The binding threshold of a well with an algebraic tail on the half-line

A particle on the half-line x > 0, with ψ(0) = 0, has H = −d²/dx² + V with V = gP and P = −1/(1 + x²)² + 1/(1 + x²)⁴ (ħ²/2m = 1). Enclose the coupling g* > 0 above which it has a negative level.

Bounds are rounded outwards (lower ones down, upper ones up). Gaps and percentages come from the rounded numbers as printed.

Writing ψ = xf(x) makes f a radial function in 3 dimensions, with ∇²f = f″ + 2f′/x and weight x². Put y = 1/(1 + x²) ∈ (0, 1], so that y′ = −2xy², x² = 1/y − 1 and P = y⁴ − y². For real W(x), integrating ‖f′ + Wf‖² by parts gives H = A†A + U, with A = d/dx + W and U = V + div W − W², where div W = W′ + 2W/x. As A†A ≥ 0, H ≥ inf U, and a number lies under U if the difference can be written with no negative term. If U ≥ 0 at some g, nothing binds there or at any smaller g.

At g = 3, W = xy has
  div W = y + 2y² and W² = y − y²
  U = 3y⁴ ≥ 0
so g* ≥ 3.

At g = 7/2, W = x(y − y²/2) has
  div W = y + 5y²/2 − 2y³ and W² = y − 2y² + 5y³/4 − y⁴/4
  U = y² − 13y³/4 + 15y⁴/4 = (15/4)y²(y − 13/30)² + 71y²/240 ≥ 0
so g* ≥ 7/2.

At g = 21/5, W = x(y − 2y²/5 − 14y³/25) has
  div W = y + 12y²/5 + 2y³/25 − 84y⁴/25 and W² = y − 9y²/5 − 4y³/25 + 176y⁴/125 − 84y⁵/625 − 196y⁶/625
  U = 6y³/25 − 71y⁴/125 + 84y⁵/625 + 196y⁶/625 = y³(y − 1/2)²(598/5625 + 196y/625) + (1922/5625)y³(y − 49/62)² ≥ 0
so g* ≥ 21/5.

Take f = (1 − y/2)φ with φ = y^(7/8). Averaging over the normalized φ², ⟨yⁿ⁺¹⟩/⟨yⁿ⟩ = (4n + 1)/(4n + 7), so ⟨y⟩ = 1/7, ⟨y²⟩ = 5/77, ⟨y³⟩ = 3/77, ⟨y⁴⟩ = 39/1463, ⟨y⁵⟩ = 663/33649 and ⟨y⁶⟩ = 221/14421. Then
  kinetic = ⟨49y/16 − 77y²/8 + 645y³/64 − 225y⁴/64⟩ = 7/16 − 5/8 + 1935/4928 − 8775/93632 = 5217/46816
  potential/g = ⟨−y² + y³ + 3y⁴/4 − y⁵ + y⁶/4⟩ = −5/77 + 3/77 + 117/5852 − 663/33649 + 221/57684 = −2206/100947
so it binds once g > (5217/46816)/(2206/100947) = 359973/70592, and g* ≤ 359973/70592 < 5.10.

So 4.20 ≤ g* ≤ 5.10, a gap of 21% of g* itself. Numerically (uncertified) g* ≈ 4.231. On the same scale the lower bounds 3.00, 3.50 and 4.20 miss it by 29%, 17% and 0.73%, and the upper by 21%.